Density-matrix conditions for a seven-site cluster with 10 bonds in the Hubbard model

The seven sites have one orbital each, and the 10 bonds are 1–2–3–4–5–6, 1–4, 1–6, 2–4, 2–6 and 2–7. The Hamiltonian is H = −t Σ hᵢⱼ + U Σ nᵢ↑nᵢ↓, where hᵢⱼ = Σσ (c†ᵢσ cⱼσ + h.c.) hops along a bond. Here t = −1 and U = 4, so energies are in units of |t|.

We bound E₀, the lowest energy of this finite lattice model with nine electrons and any spin, by minimizing ⟨H⟩ under conditions that every two-electron density matrix obeys. The dual solutions are verified in interval arithmetic.

Bounds are rounded outwards (lower ones down, upper ones up). Gaps, gains and their percentages come from the printed numbers.

The one-electron levels are −2.247, −1.773, −0.555, 0, 0.520, 0.802 and 3.253, so nine free electrons leave an open shell, with one in the orbital at 0.520. The best determinant found gives E₀ ≤ 1.982 and a Lanczos vector of spin 1/2 over 735 determinants gives E₀ ≤ 1.480, a correlation energy of 0.502.

Averaged over spin rotations, the one- and two-electron density matrices have 665 distinct entries, which fix ⟨H⟩ and are tied by ⟨Σnᵢ⟩ = 9 and ⟨c†c(Σnᵢ − 9)⟩ = 0. Condition D asks for ⟨A†A⟩ ≥ 0 for every combination A of products cc, which gives blocks of 28 singlet and 21 triplet pairs. Alone, it lets all 36 electron pairs take the ground state of two electrons with the one-body terms divided by 8. That energy is at least −0.4720 for a singlet and −0.5026 for a triplet, so E₀ ≥ 36×(−0.5026) = −18.0936. This puts 4.50 electrons in one orbital.

Q does the same for c†c†, and G for c†c less a constant, with 49 charge and 49 spin operators. T1 and T2 ask for ⟨A†A + AA†⟩ ≥ 0 with A made of ccc or of c†cc, in which three-electron terms cancel; T2 has 343 spin-½ and 147 spin-3/2 operators.

conditions | largest block | seconds | E₀ ≥ | gap/correlation energy
DQ | 28 | 0.4 | 0.572 | 181%
DG | 49 | 0.5 | 0.321 | 231%
DQG | 49 | 0.6 | 1.170 | 62%
DQG + T1 | 112 | 1.3 | 1.269 | 42%
DQG + T2 terms within a bond | 67 | 0.7 | 1.170 | 62%
DQG + T2 terms on any two sites | 133 | 0.9 | 1.200 | 56%
DQG + T1 + T2 | 343 | 12 | 1.377 | 21%
DQG at Sᶻ = ½, without the spin average | 97 | 3.8 | 1.261 | 44%

The optima found violate the missing conditions by these lowest eigenvalues, for A with a unit vector of coefficients over distinct products of spin orbitals.

optimum | Q (singlet, triplet) | G (charge, spin) | T1 (spin ½, 3/2) | T2 (spin ½, 3/2)
D | −3.5, −1.2 | −16, −3.8 | −3.5, −1.2 | −16, −3.8
DQ | imposed | −0.13, −0.25 | −0.11, −0.092 | −0.28, −0.29
DG | −0.16, −0.052 | imposed | −0.14, −0.044 | −0.18, −0.071
DQG | imposed | imposed | −0.054, −0.0076 | −0.062, −0.021
DQG + T1 | imposed | imposed | imposed | −0.021, −0.019

A most violated T2 operator at the DQG optimum has 1%, 53% and 46% of its weight on one, two and three sites. Of the 0.207 that T1 and T2 gain together, T1 alone brings 48% and T2 within bonds 0%. Taking one block out of DQG lowers its unrounded bound by 0.730 for Q's singlets, 0.254 for G's spin block, 0.037 for G's charge block, 0.035 for D's singlets and 0.019 for Q's triplets, and by under 0.001 for D's triplets. Some of the uncertified optimal moments compare with the trial state's as follows.

moment | DQ | DQG | all five | trial state
⟨n₁⟩ | 1.401 | 1.416 | 1.420 | 1.443
⟨n₂⟩ | 1.260 | 1.282 | 1.284 | 1.284
⟨n₃⟩ | 1.266 | 1.282 | 1.300 | 1.307
⟨n₄⟩ | 1.325 | 1.340 | 1.357 | 1.376
⟨n₅⟩ | 1.248 | 1.205 | 1.182 | 1.158
⟨n₁↑n₁↓⟩ | 0.407 | 0.436 | 0.449 | 0.477
⟨n₂↑n₂↓⟩ | 0.287 | 0.339 | 0.353 | 0.360
⟨n₃↑n₃↓⟩ | 0.278 | 0.305 | 0.327 | 0.339
⟨n₄↑n₄↓⟩ | 0.338 | 0.371 | 0.399 | 0.423
⟨n₅↑n₅↓⟩ | 0.259 | 0.225 | 0.209 | 0.191
⟨h₁₂⟩ | −0.752 | −0.842 | −0.866 | −0.896
⟨h₁₄⟩ | −0.604 | −0.628 | −0.622 | −0.638
⟨h₁₆⟩ | −1.041 | −0.943 | −0.953 | −0.971
⟨h₂₃⟩ | −0.880 | −0.786 | −0.781 | −0.766
⟨h₂₄⟩ | −0.786 | −0.742 | −0.757 | −0.768
⟨S₁·S₂⟩ | −0.144 | −0.120 | −0.116 | −0.116
⟨S₁·S₄⟩ | −0.097 | −0.058 | −0.045 | −0.039
⟨S₁·S₆⟩ | −0.277 | −0.133 | −0.130 | −0.120
⟨S₂·S₃⟩ | −0.216 | −0.113 | −0.104 | −0.092
natural occupation 4 | 1.793 | 1.606 | 1.551 | 1.542
natural occupation 5 | 1.150 | 1.030 | 1.038 | 1.029
natural occupation 6 | 0.207 | 0.492 | 0.516 | 0.480

As the electron number N varies, the first three rungs give these lower bounds.

N | best determinant | trial spin | E₀ ≤ | DQ | DG | DQG | last gap/correlation energy
5 | −5.465 | 1/2 | −6.226 | −7.233 | −6.560 | −6.528 | 40%
6 | −4.789 | 0 | −5.539 | −6.936 | −6.104 | −6.043 | 67%
7 | −3.707 | 1/2 | −4.391 | −5.825 | −4.911 | −4.811 | 61%
8 | −1.280 | 0 | −1.938 | −3.156 | −2.676 | −2.285 | 53%
9 | 1.982 | 1/2 | 1.480 | 0.572 | 0.321 | 1.170 | 62%
10 | 5.676 | 0 | 5.239 | 4.705 | 4.022 | 5.115 | 28%
11 | 9.795 | 1/2 | 9.482 | 9.197 | 8.432 | 9.432 | 16%